Ground-state conditions on ⟨ZZ⟩ for the transverse-field Ising antiferromagnet on the simplex-decorated quartz net, J = (1, 1, 1, 1), h = 3

Spins 1/2 with Pauli matrices X, Y, Z sit on the infinite quartz net with every site replaced by a fully connected group of sites, one for each of its bonds. Its 3D cell has twelve sites (A1 to A12), and A12(−1,−1,0) is A12 shifted by (−1,−1,0) cells. Each cell's 24 bonds form four symmetry classes:
class 1, J₁ = 1: A1–A3, A2–A9, A4–A7, A5–A11, A6–A10, A8–A12 (making dimers)
class 2, J₂ = 1: A1–A12, A2–A4, A3–A8, A5–A6, A7–A9, A10–A11 (making dimers)
class 3, J₃ = 1: A1–A8, A2–A7, A3–A12, A4–A9, A5–A10, A6–A11 (making dimers)
class 4, J₄ = 1: A1–A2, A3–A5, A4–A12(−1,−1,0), A6–A8(0,−1,0), A7–A10(−1,0,−1), A9–A11(0,0,−1) (making dimers)
H = Σ J ZᵢZⱼ − h Σ Xᵢ counts each bond once, with h = 3. Bound z₂, the mean of ⟨ZZ⟩ over the class-2 bonds, from both sides, for every periodic state that has the least energy per site, e.

Bounds and ranges are rounded outwards (lower ends down, upper ends up). Widths and percentages come from the printed numbers.

Let z₁, z₂, z₃, z₄ be the means of ⟨ZZ⟩ over each class and x that of ⟨X⟩ over the sites. Then e = 0.5 z₁ + 0.5 z₂ + 0.5 z₃ + 0.5 z₄ − 3x. A ground state is stationary, ⟨[H, O]⟩ = 0 for any local O. It is also stable, ⟨P†[H, P]⟩ ≥ 0, as no local operator P can lower its energy (Bratteli–Kishimoto–Robinson). Both conditions are linear in the state, so they survive averaging over symmetries.

Call A1 site 0 and its neighbours A3, A12, A8, A2 sites 1 to 4. Then
  [H, Z₀]/2i = 3Y₀
  [H, Y₀]/2i = −3Z₀ − X₀Z₁ − X₀Z₂ − X₀Z₃ − X₀Z₄
For P = aZ₀ + ibY₀, stability reads a²(3x) + 2ab(3) + b²(3x − z₁ − z₂ − z₃ − z₄) ≥ 0 for all real a and b. So x > 0 and, since |⟨ZZ⟩| ≤ 1, the determinant gives 3x² + 4x ≥ 3. That alone proves x ≥ 0.535.
Stationarity of Y₀Z₁, with equivalent strings merged, is
  −x + 3⟨Y₀Y₁⟩ − 3z₁ − ⟨X₀Z₁Z₂⟩ − ⟨X₀Z₁Z₃⟩ − ⟨X₀Z₁Z₄⟩ = 0.

Any state bounds e from above. These repeat a unit along the given cell vectors, perhaps with commuting or disjoint gates on top, so that interval arithmetic can evaluate them on the infinite lattice.
optimized unit | repeated by | e ≤
twelve unentangled spins | (1,0,0) (0,1,0) (0,0,1) | −3 + 10⁻⁶
twelve spins with 24 commuting gates exp(−iθSᶻSᶻ), one a bond, in local axes | (1,0,0) (0,1,0) (0,0,1) | −3.1311
two 12-site clusters | (1,2,0) (1,0,0) (0,0,1) | −3.1074
one 12-site cluster joined by three 4-site gates | (1,0,0) (0,1,0) (0,0,1) | −3.1350

The matrix ⟨P†Q⟩ over any list of operators is positive semidefinite in every state. A ground state averaged over symmetries keeps its energy, so entries can be equated under translations and 12 point operations, and many vanish or coincide by spin symmetries and time reversal. Optimizing over the remaining entries, or moments, is a semidefinite program, whose dual certificate is verified in interval arithmetic. The list is centred on A1, with 1 included, and reach is the sum of an operator's sites' distances from the centre, in bonds. This positivity uses X, Y, Z to reach 2 (33); H's own bond strings to reach 4 (16); other Pauli strings on bonds to reach 2 (56); products of spins two steps apart to reach 2 (81). Stability uses X, Y, Z to reach 2 (33); bond strings to reach 1 (36). The equations come from those short products O of two listed operators whose commutator needs no new moment. Each row minimizes and maximizes z₂, and also e where no trial energy is assumed.
row | constraints | moments | equations | z₂ | width, of the possible 2 | e | seconds for z₂
1 | positivity, and e at most the unentangled state's | 1115 | 0 | −0.427 to 0.232 | 33% | ≥ −3.1370 | 1
2 | positivity, and e at most the best trial state's | 1115 | 0 | −0.151 to −0.070 | 4.1% | ≥ −3.1370 | 2
3 | positivity and stationarity, with no trial state | 1115 | 40 | −1.000 to 0.794 | 90% | −3.1370 to 3.2450 | 1
4 | row 3, and stability for P on one site | 1115 | 40 | −0.187 to 0.001 | 9.4% | −3.1370 to −3.0064 | 2
5 | row 3, and stability for sums of one-site operators | 1205 | 70 | −0.117 to −0.101 | 0.80% | −3.1366 to −3.1226 | 3
6 | row 5, with bond strings in those sums | 1403 | 154 | −0.113 to −0.106 | 0.35% | −3.1366 to −3.1356 | 4
7 | row 6 without stationarity | 1403 | 0 | −0.119 to −0.101 | 0.90% | −3.1370 to −3.1352 | 3
8 | row 6, and e at most the best trial state's | 1403 | 154 | −0.113 to −0.106 | 0.35% | ≥ −3.1366 | 4
9 | row 8 with longer lists | 3513 | 294 | −0.111 to −0.108 | 0.15% | ≥ −3.1364 | 55

Row 9 takes X, Y, Z to reach 3 (69); three-spin products to reach 2 (162) for positivity and bond strings to reach 2 (63) for stability. The trial energy alone (row 2) leaves a window of 0.081, stability and stationarity alone (row 6) leave 0.007, and together (row 8) they leave 0.007. With no wavefunction at all, the conditions prove e ≤ −3.1356, which beats every trial state here.

The rows' certificates aren't printed. Row 9 gives the best lower bound on e, and row 6 the best upper one. So −3.1364 ≤ e ≤ −3.1356. Diagonalizing 12 sites with periods (1,0,0) (0,1,0) (0,0,1) gives an uncertified −3.1374, which the lower bound rules out for the infinite lattice.
The result is −0.111 ≤ z₂ ≤ −0.108, from row 9. The unentangled state has 0.000, which is ruled out, and the best trial state has −0.109. Row 8 also bounds other symmetry-averaged means:
mean | proved range
z₁ | −0.113 to −0.106
z₃ | −0.113 to −0.106
z₄ | −0.174 to −0.169
ZZ on A1–A5 (2 steps apart) | 0.019 to 0.035
ZZ on A1–A4 (2 steps apart) | 0.019 to 0.035
ZZ on A1–A11(0,0,−1) (3 steps apart) | −0.031 to 0.016

At other fields, row 6 needs no trial state to give:
h | z₂ | e | width of e's range, relative to its lower end
1 | −0.625 to 0.491 | −1.3409 to −1.2628 | 5.8%
2 | −0.161 to −0.118 | −2.1916 to −2.1860 | 0.26%
4 | −0.091 to −0.089 | −4.1068 to −4.1064 | 0.0097%
5 | −0.077 to −0.076 | −5.0878 to −5.0876 | 0.0039%
7 | −0.059 to −0.058 | −7.0649 to −7.0647 | 0.0028%